A strict-correlation bound on the ground state of two electrons hopping on 8 sites of a square lattice

A finite lattice model has two spin-½ electrons, at most two per site. The sites are A (0,0), B (1,0), C (2,0), D (0,1), E (0,2), F (1,2), G (2,2), H (0,3):

  A B C
  D
  E F G
  H

The Coulomb pair energy 100/r is rounded to w = 100, 71, 50, 45, 35, 33, 32, 28 at squared distances r² = 1, 2, 4, 5, 8, 9, 10, 13. A pair on one site has w = 200. With n_i counting the particles on site i, the Hamiltonian is Ĥ = T + W, where W is the total repulsion and T hops with amplitude −t = −50 along the bonds AB, AD, BC, DE, EF, EH, FG. E₀ is its lowest eigenvalue.

Bounds are rounded outwards (lower ones down, upper ones up). Gaps come from the printed numbers.

The pair energies are
    A   B   C   D   E   F   G   H
A 200 100  50 100  50  45  35  33
B     200 100  71  45  50  45  32
C         200  45  35  45  50  28
D             200 100  71  45  50
E                 200 100  50 100
F                     200 100  71
G                         200  45
H                             200

Upper bounds. Without hopping, the best configuration (list of occupied sites) is CH, with repulsion 28, so E₀ ≤ 28. A trial vector from diagonalizing 64 states of least |S_z| gives E₀ ≤ −128.66, with ⟨n⟩ = A 0.33, B 0.37, C 0.18, D 0.20, E 0.42, F 0.25, G 0.09, H 0.17 (rounding makes them total 2.01). Gaps are relative to the 156.66 that hopping gains.

Lower bounds. For any potential u, Ĥ = (T + Σ u_i n_i) + (W − Σ u_i n_i). The first part describes free fermions, and is at least the sum of its lowest filled levels, which are rounded down here. The second is classical, and is at least its minimum over the 36 configurations.
1. Take u = 0. The filled levels sum to −2·99.46 = −198.92. The classical minimum is 28, at CH. So E₀ ≥ −170.92 (gap 27%).
2. Take the mean field of the trial occupations, Σ_{j≠i} w_ij ⟨n_j⟩ + 100⟨n_i⟩, rounded and shifted: u = (31, 34, 7, 51, 39, 35, 0, 10). The filled levels sum to −2·66.30 = −132.60. The classical minimum is 45 − 73 = −28, at BE. So E₀ ≥ −160.60 (gap 20%).
3. Maximize over u, which is Kohn–Sham theory with the strictly correlated functional, and round: u = (15, 10, 0, 39, 29, 24, 0, 5). The filled levels sum to −2·77.32 = −154.64. The classical minimum is 50 − 44 = 6, at AE (tied with AF, BE, CD, CE, DG and DH). So E₀ ≥ −148.64 (gap 13%).

Before u is rounded, mixtures of the free ground states and of the classical minima share one density, A 0.33, B 0.28, C 0.12, D 0.29, E 0.46, F 0.24, G 0.10, H 0.17 (uncertified; rounding makes them total 1.99). The determinant of the filled levels is itself a trial state, with energy at most −107.6. The gap of 19.98 has two sources: the trial vector lies 8.98 above step 3's sum of levels and 11.00 above its classical minimum. Eight of the vector's likeliest configurations are
configuration | repulsion W | Σu | W − Σu above its minimum | probability
BE | 45 | 39 | 0 | 0.152
AE | 50 | 44 | 0 | 0.123
BF | 50 | 34 | 10 | 0.082
AF | 45 | 39 | 0 | 0.081
CE | 35 | 29 | 0 | 0.076
BH | 32 | 15 | 11 | 0.059
AH | 33 | 20 | 7 | 0.051
BD | 71 | 49 | 16 | 0.039

Changing the hopping, with u optimized anew and each gap relative to that hopping's gain:
t | E₀ ≥, with u = 0 | E₀ ≥, best u | E₀ ≤ | gap
2 | 20.0 | 26.461 | 26.554 | 6.4%
5 | 8.1 | 19.33 | 21.00 | 24%
20 | −51.6 | −33.33 | −23.74 | 19%
50 | −171.0 | −148.64 | −128.66 | 13%
200 | −767.7 | −740.25 | −705.18 | 4.8%